Ground-state phase diagram of the Ising model on the trillium lattice

The infinite trillium lattice has sites (2,1,−1), (0,0,0), (−1,2,1), (1,−1,2), repeated with periods (4,0,0), (0,4,0) and (0,0,4), with metric R² = x² + y² + z². Each site has a spin σ = ±1, and H = Σ J σᵢσⱼ + Σ Y σᵢσⱼσₖσₗ, counting each pair once, with couplings labelled by symmetry class. Y acts on every image of the tetrahedron (2,1,−1), (0,0,0), (4,0,0), (3,2,1) (6 per site).

class | R² | example | pairs per site
1 | 6 | (2,1,−1) to (0,0,0) | 3

Bound the ground-state energy per site, E₀, for all real J₁ and Y.

With spatial averages C = ⟨σᵢσⱼ⟩ and U = ⟨σᵢσⱼσₖσₗ⟩, the energy per site is E = 3J₁C₁ + 6YU. An inequality that holds in every state of a small cluster can be averaged over all the cluster's symmetry images. That makes it a linear constraint on these moments in any configuration, periodic or not. Below, a, b, c, … are the values on a cluster's sites, in order, and brackets give the classes of their pairs.

On the equilateral triangle a (−2,1,−1), b (0,0,0), c (−1,2,1) [all pairs in class 1], ⟨(a+b+c)²⟩ = 3 + 6C₁ ≥ 1, as the sum is odd, so L₁ = 1 + 3C₁ ≥ 0.
On the tetrahedron a (2,1,−1), b (0,0,0), c (4,0,0), d (3,2,1), add these lines, whose means follow the arrows:
  −(ab + cd) → −2C₁
  abcd → U
Over 2⁴ states the least sum is −1, so L₂ = 1 − 2C₁ + U ≥ 0.
On a (2,1,−1), b (0,0,0), c (4,0,0), d (3,2,1), e (2,1,3), add:
  ad → C₁
  be − ce → 0, in a further class 2, with R² = 14
  −abcd − 2acde → −3U
Over 2⁵ states the least sum is −2, so L₃ = 2 + C₁ − 3U ≥ 0.
On a (2,1,−1), b (0,0,0), c (4,0,0), d (3,−2,1), e (3,2,1), f (2,1,3), add:
  −(ab + ac + ae + cd + ce + ef) → −6C₁
  bd + bf + df − (ad + be + cf) → 0, in class 2
  2(abce + acde + acef) → 6U
Over 2⁶ states the least sum is −4, so L₄ = 2 − 3C₁ + 3U ≥ 0.
On a cluster of 19 sites, optimized weights (not listed), checked on all 2¹⁹ states, give L₅ = 6 + 5C₁ + 9U ≥ 0.
On a (0,0,−4), b (4,0,−4), c (3,−2,−3), d (−1,2,−3), e (3,2,−3), f (1,−1,−2), g (5,−1,−2), k (1,3,−2), l (5,3,−2), m (2,1,−1), o (0,0,0), p (4,0,0), r (0,4,0), s (4,4,0), t (3,−2,1), u (−1,2,1), v (3,2,1), w (1,−1,2), β (1,3,2), add:
  8(ek + em + fm + fo + km + mo + mp + mv + pv) + 6(bc + bg + cg + ru + rβ + uβ) + af + dk + el + ow + pt + sv → 114C₁
  3(ef + ep + fp + ko + kv + ov) + ae + ak + am + df + dm + do + es + ft + ks + lm + lp + lv + ms + mt + mw + ot + pw + vw − 6(bm + cm + gm + mr + mu + mβ) → 0, in class 2
  6(bceg + bcfg + bcgp + kruβ + oruβ + ruvβ) + 3(efkm + ekmv + empv + fkmo + fmop + mopv) + 2(afmo + dekm + eklm + fmow + mpsv + mptv) → 66U
Over 2¹⁹ states the least sum is −60, so L₆ = 10 + 19C₁ + 11U ≥ 0.

These enclose a polygon with 6 vertices. As E is linear, its least value at a vertex bounds E₀ from below.

vertex | k with Lₖ = 0 | C₁ | U | E
I | 2, 3 | 1 | 1 | 3J₁ + 6Y
II | 1, 6 | −1/3 | −1/3 | −J₁ − 2Y
III | 2, 4 | 1/3 | −1/3 | J₁ − 2Y
IV | 4, 5 | 0 | −2/3 | −4Y
V | 5, 6 | −6/29 | −16/29 | (−18J₁ − 96Y)/29
VI | 1, 3 | −1/3 | 5/9 | (10Y − 3J₁)/3

Periodic structures realize these:
I: σ = +1 everywhere.
II: σ = −1 only where x ≡ 0 mod 2 (4-site cell).
III: σ = −1 only where y + z ≡ 0, 1, 7 mod 8 (8-site cell).
IV: σ = +1 only where 2x + 2y + z ≡ 0, 1, 11 mod 12 (12-site cell).

No structure was found for V or VI, so the bounds do not meet everywhere. At J₁ = 1, Y = −1, for example, VI and I give −13/3 ≤ E₀ ≤ −3, a gap of 19% of the range of the realized vertices' energies, −3 to 4. A structure found away from the vertices narrows this gap. A realized vertex is a ground state wherever no adjacent vertex (in brackets) is lower:
I: J₁ + 4Y ≤ 0 (III), 3J₁ + 2Y ≤ 0 (VI).
II: 11J₁ ≥ 38Y (V), Y ≥ 0 (VI).
III: J₁ + 4Y ≥ 0 (I), J₁ + 2Y ≤ 0 (IV).
IV: J₁ + 2Y ≥ 0 (III), 10Y ≥ 9J₁ (V).

The last table starts from the box in which each moment has its own range, and admits the Lₖ by cluster size. It counts the region's vertices and those that a structure realizes. The searches whose results were kept took 2 s.

inequalities | vertices | realized | relative area
none | 4 | 1 | 3.44
up to 3 sites | 4 | 1 | 2.29
up to 4 sites | 4 | 1 | 1.43
up to 5 sites | 4 | 1 | 1.18
up to 6 sites | 4 | 2 | 1.08
up to 19 sites | 6 | 4 | 1.00